Certified correlations of the spin-(½, 1, ½, 1) Heisenberg AB₃ chain

Each cell n ∈ ℤ has spins aₙ, bₙ, cₙ and dₙ of lengths ½, 1, ½ and 1 (ħ = 1), and

H = Σₙ [aₙ·bₙ + aₙ·cₙ + aₙ·dₙ + bₙ·aₙ₊₁ + cₙ·aₙ₊₁ + dₙ·aₙ₊₁].

Bound the mean of O = aₙ·cₙ, averaged over n, in every ground state, and then other correlations.

Bounds are rounded outwards (lower ones down, upper ones up). Widths come from the printed bounds.

The spectrum of O runs from −0.75 to 0.25. A matrix-product state of bond dimension χ = 16 has energy at most U = −2.9787 per cell. A ground state of H is a trial state for H + tΣₙO, so if that operator's energy is at least L(t), then t⟨O⟩ ≥ L(t) − U.

For t = 0.5, that operator is the sum of the translates of

K = a₂·b₂ + 1.5 a₂·c₂ + a₂·d₂ + b₁·a₂ + c₁·a₂ + d₁·a₂.

The lowest sectors of K begin at −2.186 for total spin 5/2, −2.671 for 7/2 and −(5 + 2√103)/8 ≈ −3.1622 for 9/2. So ⟨O⟩ ≥ (−3.163 + 2.9787)/0.5 ≥ −0.369.

For t = −0.5, take

K = a₂·b₂ + 0.5 a₂·c₂ + a₂·d₂ + b₁·a₂ + c₁·a₂ + d₁·a₂.

The lowest sectors of K begin at −2.125 for total spin 5/2, −2.625 for 7/2 and −(3 + 6√11)/8 ≈ −2.8625 for 9/2. So ⟨O⟩ ≤ (−2.863 + 2.9787)/(−0.5) ≤ −0.231.

Averaged over translations, any state's density matrix on the consecutive sites a₁, b₁, c₁, d₁, a₂, b₂, c₂, d₂, a₃ (written a₁…a₃) has equal marginals on its first and last five spins. Minimizing the energy over all such matrices, at round values of t picked with hindsight from the optimization below, gives:

t | L(t) | ⟨O⟩
−1 | −2.745 | ≤ −0.233
−0.5 | −2.862 | ≤ −0.233
−0.2 | −2.9418 | ≤ −0.184
0.2 | −3.0618 | ≥ −0.416
0.5 | −3.162 | ≥ −0.367
1 | −3.344 | ≥ −0.366

With t optimized for each side, and shown rounded, the interval closes as follows. Each row rests on separate certificates, which are not printed. Widths are fractions of the operator's spectral range.

best cluster tried of each length, by L(0) | L(0) | best t (lower, upper) | ⟨O⟩ | width | time
a₁…a₂ | −3.50001 | 4.7, −2.5 | −0.684 to 0.059 | 74% | 0.06 s
a₁…b₂ | −3.380 | 4.6, −2.116 | −0.684 to 0.013 | 70% | 0.1 s
b₁…d₂ | −3.00001 | 0.695, −0.68 | −0.362 to −0.237 | 13% | 0.2 s
a₁…d₂ | −3.00001 | 0.69, −0.68 | −0.362 to −0.237 | 13% | 0.5 s
a₁…a₃ | −3.00001 | 0.70, −0.687 | −0.362 to −0.238 | 12% | 2 s

Without any U, a₁…a₃ allows −0.75 to 0.25; with U = −2.49999 (χ = 1), −0.580 to 0.048; with U = −2.857 (χ = 2), −0.456 to −0.139.

The same method bounds other means. The last two columns, from the density matrix that gives L(0) and from the trial state, are uncertified.

operator | spectral range | proved on a₁…a₃ | width | at L(0) | trial state
aₙ·bₙ | 1.5 | −0.680 to −0.515 | 11% | −0.600 | −0.596
aₙ·cₙ | 1 | −0.362 to −0.238 | 12% | −0.300 | −0.298
bₙ·cₙ | 1.5 | 0.468 to 0.5 | 2.1% | 0.500 | 0.500
bₙ·dₙ | 3 | 0.957 to 1 | 1.4% | 1.000 | 1.000
dₙ·bₙ₊₁ | 3 | 0.923 to 1 | 2.6% | 1.000 | 0.969
cₙ·bₙ₊₁ | 1.5 | 0.451 to 0.5 | 3.3% | 0.500 | 0.485
aₙ·aₙ₊₁ | 1 | 0.205 to 0.25 | 4.5% | 0.250 | 0.213
cₙ·cₙ₊₁ | 1 | 0.207 to 0.25 | 4.3% | 0.250 | 0.242
aₙ·bₙ₊₁ | 1.5 | −0.733 to −0.341 | 26% | −0.600 | −0.412

These averages over n have consequences. The spins aₙ and bₙ are entangled for at least some n, as −0.515 < −0.5, the limit for separable states.